Sum-rule bounds on the π polarizability of 4-chlorobenzonitrile

4-Chlorobenzonitrile, C₇H₄ClN, is the planar ring C(CN)–CH–CH–C(Cl)–CH–CH, numbered 1 to 6 in that order, with C7–N8 on C1 and Cl9 on C4. The ring atoms lie on a circle in the yz plane, with z pointing from its centre to C1 and numbers increasing from +z towards +y, and outside bonds are radial. Its bonds, and their symmetric copies, are C1–C2 = 1.41, C2–C3 = 1.39, C3–C4 = 1.40, C1–C7 = 1.44, C7–N8 = 1.16, C4–Cl9 = 1.74 and C–H = 1.09 Å. Ĥ is the Coulomb Hamiltonian of 10 π electrons (60 more are frozen) in 9 orbitals: π₁² π₂² π₃² π₄² π₅² of Hartree–Fock (RHF) in cc-pVDZ, and the 4 virtual π combinations closest to the STO-3G space. Its rounded integrals define a finite-basis problem, not the continuum one. Energies are in Eh, with totals counted from E(RHF) = −781.379 Eh. The Fock levels are π₁ −0.575 (19% on C4), π₂ −0.522 (37% on Cl9), π₃ −0.467 (33% on Cl9), π₄ −0.379, π₅ −0.355 (26% on C1), π₆ 0.147 (26% on C4), π₇ 0.200, π₈ 0.334 (30% on C7) and π₉ 0.452 (23% on C1). Percentages are uncertified weights of orbitals on atoms and, below, of vectors in excitations i → a of the RHF determinant (only the largest are listed).

ψ is the lowest of 2744 ¹A₁ states (in C₂v). An excited state n, at ω above it, has strength s = |⟨n|Z|ψ⟩|², where Z sums the electrons' coordinates. Bound α_zz = 2Σs/ω, and likewise α_yy, in atomic units, from the sums m_k = Σsωᵏ, which are expectation values in ψ, and a sharp floor under ω. Bounds are rounded outwards. Widths are taken from the printed bounds; other table entries, intermediate steps and diagnostics use unrounded values.

Z takes ψ into 2743 excited ¹A₁ states, as 53% π₅ → π₆, 24% π₄ → π₇ and 6.2% π₃ → π₈. The lowest (41% π₅ → π₆) has ω ≥ Δ = 0.339. Both ψ and Δ come from an untimed diagonalization, and are then verified. The sums are m₀ = 8.34351, m₁ = 3.40669, m₂ = 1.45741 and m₃ = 0.668676. Putting every ω at Δ gives Unsöld's α_zz ≤ 2m₀/Δ = 16.687/0.339 ≈ 49.3. The mean is a₁ = m₁/m₀ = 0.40830, so by convexity α_zz ≥ 16.687/0.40830 ≈ 40.8. With the variance b₁² = m₂/m₀ − a₁² ≈ 0.00796, the worst case is a 2×2 matrix with elements a₁, b₁ and a* that has one level at Δ. That needs a* = 0.339 + 0.00796/(0.40830 − 0.339) ≈ 0.4539, so α_zz ≤ 16.687/(0.40830 − 0.00796/0.4539) ≈ 42.8. From m₃ the true element is a₂ ≈ 0.6995, and 16.687/(0.40830 − 0.00796/0.6995) ≈ 42.04 is a lower bound again. In general the sums through m_2k fix k Lanczos steps, and α_zz = 2m₀/(a₁ − b₁²/(a₂ − b₂²/…)). As the derivatives of 1/ω alternate in sign, this is too low when cut off after a_k (Gauss), and too high when closed by the a* that puts a pole at Δ (Radau):
k | a_k | b_k | a* | α_zz ≥ | ≤ | width/middle
1 | 0.4083 | 0.08924 | 0.4539 | 40.8 | 42.8 | 4.8%
2 | 0.6995 | 0.2637 | 0.6222 | 42.04 | 42.28 | 0.57%
3 | 1.040 | 0.4240 | 0.7687 | 42.169 | 42.212 | 0.10%
4 | 1.144 | 0.4557 | 0.8931 | 42.1948 | 42.2032 | 0.020%

The 4 steps take 26 ms. At k = 2, Gauss puts the rounded strengths 7.729 at 0.383 and 0.615 at 0.725, and Radau 3.924 at 0.339, 4.282 at 0.455 and 0.138 at 0.936. The uncertified spectrum's main lines are 1.33 at 0.339 (41% π₅ → π₆), 1.89 at 0.348 (41% π₅ → π₆) and 4.20 at 0.412 (79% π₄ → π₇). Radau's pole at Δ gives 55% of its bound, and the real level 19% of α_zz. The upper side has 30% of the unrounded slack. The oscillator strengths sum to 2m₁ = 6.81, against 10 active electrons.

Y takes ψ into 2548 excited ¹B₂ states, as 40% π₄ → π₆, 35% π₅ → π₇ and 7.2% π₂ → π₇. The lowest (40% π₄ → π₆) has ω ≥ Δ = 0.230. Here m₀ = 4.325, so α_yy ≤ 8.651/0.230 ≈ 37.7, and then:
k | a_k | b_k | a* | α_yy ≥ | ≤ | width/middle
1 | 0.4341 | 0.08504 | 0.2654 | 19.9 | 21.3 | 6.8%
2 | 0.7986 | 0.2753 | 0.3722 | 20.35 | 20.51 | 0.78%
3 | 0.9373 | 0.4019 | 0.5159 | 20.402 | 20.432 | 0.15%

By each table's last row, the difference α_zz − α_yy lies in [21.7628, 21.8012], and its sign is settled at k = 1. At a frequency ν < 0.339, 2/ω becomes 1/(ω − ν) + 1/(ω + ν). At k = 4, the ν² coefficient of α_zz lies in [286.8, 287.9], and α_zz(ν) in:
ν | k = 1 | k = 2 | k = 4
0.1 | [43.4, 46.1] | [45.02, 45.44] | [45.283, 45.308]
0.2 | [53.7, 61.2] | [57.2, 59.2] | [58.31, 58.53]
0.31 | [96.4, 206.0] | [118, 177] | [136, 159]